One electron in N₂H₂¹⁵⁺, with neighbouring nuclei 0.8 bohr apart

Nuclei of charges 7, 1, 7 and 1 are fixed in order round a square of side 0.8 bohr. In atomic units and in the continuum, an electron has h = −∇²/2 − Σ Zₖ/rₖ. Bound its lowest level E.

Final and intermediate bounds are rounded outwards (lower ones down, upper ones up), with their coefficients rounded in the safe direction and distances between nuclei down. Gaps come from the printed bounds.

1. The united atom. With kinetic shares 7/16, 1/16, 7/16, 1/16, h is an average of atoms of charge 16, so E ≥ −16²/2 = −128.

2. One function on each nucleus. With K = (κ² − ∇²)/2, each 1/rₖ is K/κ on e^(−κrₖ) and at most K/(2κ) on its K-orthogonal complement (Coulomb Sturmians). In K's inner product their normalized overlap is S = (1 + κd)e^(−κd) at distance d. So h's nth level is at least −κ²/2 if Σ Zₖ + λₙ ≤ 2κ, where λₙ is the nth largest eigenvalue of SₖₗZₗ.
At κ = 11.6, S is at most 0.0010 (d = 0.8) and 0.0001 (d = 0.8√2), and λ₁ is at most the largest row sum with the weights 1, 0.01, 1, 0.01:
nuclei 1 and 3: 7 + 0.02·0.0010 + 7·0.0001 ≤ 7.001
nuclei 2 and 4: 1 + (14·0.0010 + 0.01·0.0001)/0.01 ≤ 2.401
As 16 + 7.001 ≤ 2·11.6, E ≥ −11.6²/2 = −67.28.

3. A ball around each nucleus. For any vector field F, −∇² ≥ div F − F². Take F outward, of size Z(1 − x²) with x = r/a, in disjoint balls of radius a, and zero outside. In a ball that leaves the potential −W, with W ≤ Z²(1 − x²)²/2 + 2Zx/a + Σ Zₖ/(dₖ − ax), summed over the other nuclei at distances dₖ. That sum is convex, so it lies below its chord. The resulting quartic is convex for x ≥ 0.6, and below that x² − x⁴/2 ≥ 0.82x². Outside the balls the attraction is harmonic, so it peaks on a surface, where it's below W. Hence E ≥ −max W.
Nuclei 1 and 3, a = 0.52: the chord runs from 2/0.8 + 7/1.131 ≤ 8.690 to 2/0.28 + 7/0.611 ≤ 18.60, so
W ≤ 33.19 + 36.84x − 49x² + 49x⁴/2 ≤ max(33.19 + 36.84²/(4·40.18), 45.53) = 45.53.
Nuclei 2 and 4, a = 0.28: the chord runs from 14/0.8 + 1/1.131 ≤ 18.39 to 14/0.52 + 1/0.851 ≤ 28.10, so
W ≤ 18.89 + 16.86x − x² + x⁴/2 ≤ max(18.89 + 0.6·16.86 − 0.36·0.82, 35.25) = 35.25.
So E ≥ −45.53.

4. A trial state. Put e^(−s) at nucleus 1, with s = 7r. Its kinetic energy is (1/2)·7², and its potential is 7·v(s), with v = 1/s − (1/s + 1)e^(−2s).
Charge 7 at the centre: v = 1.
Charge 2 at distance 0.8: s = 5.6 and v ≥ 0.17855.
Charge 7 at distance 0.8√2: s ≤ 7.9196 and v ≥ 0.12626.
So E ≤ (1/2)·7² − 7·(7 + 2·0.17855 + 7·0.12626) ≤ −33.18.

Result: −45.53 ≤ E ≤ −33.18. Relative to the trial state's total binding, 33.18, the gaps are 286% (united atom), 103% (Sturmians) and 37.2% (balls). The nuclei repel by 28/0.8 + 50/(0.8√2) ≥ 79.19, so the total is at least 33.66, above the −49/2 of separated nuclei.

Second case. Nuclei of charges 7, 1, 7 and 1 are fixed in order round a square of side 2 bohr.

1. The united atom. As in the last case.

2. A ball around each nucleus.
Nuclei 1 and 3, a = 1.3: the chord runs from 2/2 + 7/2.828 ≤ 3.476 to 2/0.7 + 7/1.528 ≤ 7.439, so
W ≤ 27.976 + 14.74x − 49x² + 49x⁴/2 ≤ max(27.976 + 14.74²/(4·40.18), 18.216) ≤ 29.33.
Nuclei 2 and 4, a = 0.7: the chord runs from 14/2 + 1/2.828 ≤ 7.354 to 14/1.3 + 1/2.128 ≤ 11.24, so
W ≤ 7.854 + 6.744x − x² + x⁴/2 ≤ max(7.854 + 0.6·6.744 − 0.36·0.82, 14.098) ≤ 14.10.
So E ≥ −29.33.

3. A trial state. Put e^(−s) at nucleus 1, with s = 7r. Its kinetic energy is (1/2)·7², and its potential is 7·v(s), with v = 1/s − (1/s + 1)e^(−2s).
Charge 7 at the centre: v = 1.
Charge 2 at distance 2: s = 14 and v ≥ 0.071428.
Charge 7 at distance 2√2: s ≤ 19.799 and v ≥ 0.050507.
So E ≤ (1/2)·7² − 7·(7 + 2·0.071428 + 7·0.050507) ≤ −27.97.

Result: −29.33 ≤ E ≤ −27.97. Relative to the trial state's total binding, 27.97, the gaps are 358% (united atom) and 4.9% (balls). The nuclei repel by 28/2 + 50/(2√2) ≥ 31.67, so the total is at least 2.34, above the −49/2 of separated nuclei.

Third case. Nuclei of charges 7, 1, 7 and 1 are fixed in order round a square of side 3 bohr.

1. The united atom. As in the last case.

2. A ball around each nucleus.
Nuclei 1 and 3, a = 1.95: the chord runs from 2/3 + 7/4.242 ≤ 2.317 to 2/1.05 + 7/2.292 ≤ 4.959, so
W ≤ 26.817 + 9.822x − 49x² + 49x⁴/2 ≤ max(26.817 + 9.822²/(4·40.18), 12.139) ≤ 27.42.
Nuclei 2 and 4, a = 1.05: the chord runs from 14/3 + 1/4.242 ≤ 4.903 to 14/1.95 + 1/3.192 ≤ 7.493, so
W ≤ 5.403 + 4.495x − x² + x⁴/2 ≤ max(5.403 + 0.6·4.495 − 0.36·0.82, 9.398) ≤ 9.40.
So E ≥ −27.42.

3. A trial state. Put e^(−s) at nucleus 1, with s = 7r. Its kinetic energy is (1/2)·7², and its potential is 7·v(s), with v = 1/s − (1/s + 1)e^(−2s).
Charge 7 at the centre: v = 1.
Charge 2 at distance 3: s = 21 and v ≥ 0.047619.
Charge 7 at distance 3√2: s ≤ 29.699 and v ≥ 0.033671.
So E ≤ (1/2)·7² − 7·(7 + 2·0.047619 + 7·0.033671) ≤ −26.81.

Result: −27.42 ≤ E ≤ −26.81. Relative to the trial state's total binding, 26.81, the gaps are 377% (united atom) and 2.3% (balls). The nuclei repel by 28/3 + 50/(3√2) ≥ 21.11, so the total is at least −6.31, above the −49/2 of separated nuclei.